A one-dimensional mixture of three Bose gases and one Fermi gas with contact repulsion

Spinless particles fill an infinite line, with ħ = 1, total density 1 and pair potentials λc δ(x − x′). We bound the ground-state energy per particle, E, at λ = 0.02, 0.2, 1 and 5.

Species | Density | Mass | c with A | c with B | c with C | c with D
A (boson) | 0.1 | 1 | 4 | 1 | 4 | 0
B (boson) | 0.1 | 1 | 1 | 3 | 1 | 3
C (boson) | 0.2 | 0.5 | 4 | 1 | 4 | 3
D (fermion) | 0.6 | 4 | 0 | 3 | 3 | –

Bounds on E and e(γ) are rounded outwards (lower ones down, upper ones up). Gaps come from the printed numbers.

A Lieb–Liniger gas of density n, inverse mass μ and coupling g has the energy density μn³e(γ)/2, with γ = g/(μn). Here e rises from γ at weak coupling to π²/3, and is enclosed from its integral equation, at the unrounded γ. The lowest state of any symmetry is bosonic, so this is a lower bound for any set of species that share μ and g. Split H into such pieces, where the μ's of those that hold a species add to at most its 1/mass, and the g's of those that hold a pair to at most its λc. The pieces' energies add to a lower bound. Like fermions never meet, so their coupling counts as ∞.

λ | Piece | n | μ | g | γ | e(γ) ≥ | Energy
0.02 | BCD | 0.9 | 0.0042 | 0.02 | 5.29 | 1.815 | 0.00278
0.02 | AB | 0.2 | 0.17 | 0.02 | 0.588 | 0.4189 | 0.00028
0.02 | AC | 0.3 | 0.827 | 0.06 | 0.242 | 0.1951 | 0.00218
0.02 | BD | 0.7 | 0.0018 | 0.02 | 15.9 | 2.604 | 0.00080
0.02 | D | 0.6 | 0.244 | ∞ | ∞ | 3.289 | 0.08667
So E ≥ 0.0927. Unused coupling: AC 0.02, BD 0.02, CD 0.04.
0.2 | BCD | 0.9 | 0.042 | 0.2 | 5.29 | 1.815 | 0.0278
0.2 | AC | 0.3 | 0.86 | 0.2 | 0.775 | 0.5238 | 0.0061
0.2 | BD | 0.7 | 0.036 | 0.4 | 15.9 | 2.604 | 0.0161
0.2 | CD | 0.8 | 0.063 | 0.4 | 7.94 | 2.140 | 0.0345
0.2 | A | 0.1 | 0.14 | 0.6 | 42.9 | 3.003 | 0.0002
0.2 | D | 0.6 | 0.109 | ∞ | ∞ | 3.289 | 0.0387
So E ≥ 0.123. Unused coupling: AB 0.2, AC 0.6.
1 | BCD | 0.9 | 0.12 | 1 | 9.26 | 2.255 | 0.0986
1 | AB | 0.2 | 0.16 | 1 | 31.3 | 2.907 | 0.0019
1 | AC | 0.3 | 0.84 | 0.95 | 3.77 | 1.535 | 0.0174
1 | CD | 0.8 | 0.129 | 1.85 | 17.9 | 2.669 | 0.0881
1 | B | 0.1 | 0.72 | 1 | 13.9 | 2.526 | 0.0009
1 | C | 0.2 | 0.911 | 0.2 | 1.10 | 0.6860 | 0.0025
1 | D | 0.6 | 0.001 | ∞ | ∞ | 3.289 | 0.0004
So E ≥ 0.209. Unused coupling: AA 2.05, AC 3.05, BD 2, CD 0.15.
5 | ABC | 0.4 | 0.12 | 0.32 | 6.67 | 2.003 | 0.0077
5 | BCD | 0.9 | 0.25 | 4.68 | 20.8 | 2.742 | 0.2499
5 | AC | 0.3 | 0.876 | 11 | 41.9 | 2.997 | 0.0354
5 | A | 0.1 | 0.004 | 8.68 | 21700 | 3.288 | 7×10⁻⁶
5 | B | 0.1 | 0.63 | 10 | 159 | 3.208 | 0.0010
5 | C | 0.2 | 0.754 | 4 | 26.5 | 2.847 | 0.0086
So E ≥ 0.302. Unused coupling: AB 4.68, AC 8.68, BD 10.32, CD 10.32.

From above, a group of species shares one Lieb–Liniger wavefunction, with μ averaged over its particles and g over its pairs. Groups that overlap are independent, and add the mean field λc n n′ for each two of their species. Separate domains divide the line; n is then the density inside one, and its energy is weighted by its share.

λ | Group | Domain (share) | n | μ | g | γ | e(γ) ≤ | Energy
0.02 | AC | 1 (1) | 0.3 | 5/3 | 0.08 | 0.160 | 0.1345 | 0.00303
0.02 | B | 1 (1) | 0.1 | 1 | 0.06 | 0.600 | 0.4259 | 0.00021
0.02 | D | 1 (1) | 0.6 | 0.25 | ∞ | ∞ | 3.290 | 0.08883
Mean field adds 0.01140, so E ≤ 0.1035.
0.2 | AC | 1 (1) | 0.3 | 5/3 | 0.8 | 1.60 | 0.9024 | 0.0203
0.2 | B | 1 (1) | 0.1 | 1 | 0.6 | 6.00 | 1.919 | 0.0010
0.2 | D | 1 (1) | 0.6 | 0.25 | ∞ | ∞ | 3.290 | 0.0888
Mean field adds 0.1140, so E ≤ 0.225.
1 | A | 1 (0.66) | 5/33 | 1 | 4 | 26.4 | 2.846 | 0.0033
1 | D | 1 (0.66) | 10/11 | 0.25 | ∞ | ∞ | 3.290 | 0.2039
1 | B | 2 (0.34) | 5/17 | 1 | 3 | 10.2 | 2.325 | 0.0101
1 | C | 2 (0.34) | 10/17 | 2 | 4 | 3.40 | 1.453 | 0.1006
Mean field adds 0.0588, so E ≤ 0.377.
5 | A | 1 (0.56) | 5/28 | 1 | 20 | 112 | 3.176 | 0.0051
5 | D | 1 (0.56) | 15/14 | 0.25 | ∞ | ∞ | 3.290 | 0.2833
5 | BC | 2 (0.44) | 15/22 | 5/3 | 115/9 | 11.2 | 2.392 | 0.2780
So E ≤ 0.567.

Method | λ = 0.02 | λ = 0.2 | λ = 1 | λ = 5
E ≥, pieces of one species (0.03 s per λ) | 0.0906 | 0.099 | 0.110 | 0.116
E ≥, pieces of up to two species (0.08 s) | 0.0921 | 0.118 | 0.191 | 0.260
E ≥, pieces of up to three species (0.1 s) | 0.0927 | 0.123 | 0.209 | 0.302
E ≥, pieces of up to four species (0.1 s) | 0.0927 | 0.123 | 0.209 | 0.302
E ≤, all independent | 0.1037 | 0.230 | 0.761 | 3.367
E ≤, one group | 1.2338 | 1.234 | 1.234 | 1.234
E ≤, all apart | 0.1606 | 0.332 | 0.594 | 0.835
E ≤, best grouping | 0.1035 | 0.225 | 0.377 | 0.567
best gap/upper bound | 10% | 45% | 45% | 47%